24 electrons in a two-dimensional parabolic dot

N = 24 electrons have H = Σ½(pᵢ² + rᵢ²) + ΣV(rᵢⱼ) on ℝ², in oscillator units, with V = 4/r for each of 276 pair distances r. The ratio of the oscillator length to the effective Bohr radius is thus 4. E is the ground-state energy.

Bounds are rounded outwards (lower ones down, upper ones up), and the constants in the Onsager bound in the safe direction. Gaps come from the printed numbers.

Filling shells gives 2 × 1 + 4 × 2 + 6 × 3 + 8 × 4 + 4 × 5 = 80 for V = 0, of which 79 is internal. Keeping fractions x of the internal kinetic energy and y of the trap leaves 79√(xy).

Tangent: convexity in r² gives 1/r ≥ 3/(2 × 4.75) − r²/(2 × 4.75³). Over 276 pairs that uses 24 × 4/4.75³ = 0.89576 of the trap, so E ≥ 1 + 79√0.10424 + 1656/4.75, at least 375.13.

Pairs: give them 0.6 of the kinetic energy and 0.96 of the trap, as 1.2p²/24 + 0.96r²/48 + 4/r each. Its levels are certified to be at least 1.3473 if even and 1.3496 if odd, and the Young diagram [2¹²] allows the most even pairs, (276 − 120)/2 = 78. So E ≥ 1 + 79√(0.4 × 0.04) + 78 × 1.3473 + 198 × 1.3496 ≥ 383.30. Giving them everything, as Hall and Post do, yields 383.30.

Onsager: centre a countercharge 24 on the centre of mass, ρ = 0, with surface density ∝ √(6.25² − ρ²). In the plane its potential is at least 18π(1 − ρ²/78.125)/6.25, and its self-energy is 172.8π/6.25. Spreading each electron on a sphere of radius 6.25/√72 costs at most √72/6.25. As field energy is positive, ΣV + 0.92650 × ½Σρᵢ² ≥ 4 × (130.288 − 32.584) up to rounding, so E ≥ 1 + 79√0.07350 + 390.816, at least 413.23.

From above, average the C(10, 4) determinants of least quanta at internal frequency Ω. By relative quanta q, with 1/r in units of √(πΩ/2):
q | pairs | ⟨1/r⟩ | product
0 | 1581/64 | 1 | 24.703
1 | 715/8 | 1/2 | 44.688
2 | 463/16 | 1/2 | 14.469
3 | 567/8 | 3/8 | 26.578
4 | 555/32 | 3/8 | 6.504
5 | 261/8 | 5/16 | 10.195
6 | 91/16 | 5/16 | 1.777
7 | 49/8 | 35/128 | 1.675
8 | 21/64 | 35/128 | 0.090
The sum is 130.679, so the energy is 1 + 39.5(Ω + 1/Ω) + 655.127√Ω, and Ω = 0.24 gives E ≤ 496.01.

Relative to the shift 496.01 − 80, the gaps are 29% for the tangent, 27% for pairs and 20% for Onsager, so 413.23 ≤ E ≤ 496.01.

For other N:
N | free | tangent point | tangent bound | radius | Onsager | Ω | upper
12 | 28 | 3.8 | 114.76 | 5.05 | 114.64 | 0.27 | 149.77
23 | 75 | 4.65 | 349.02 | 6.2 | 382.48 | 0.24 | 461.08
25 | 85 | 4.8 | 401.99 | 6.35 | 444.92 | 0.23 | 531.84
48 | 224 | 5.9 | 1205.03 | 7.8 | 1424.16 | 0.2 | 1614.70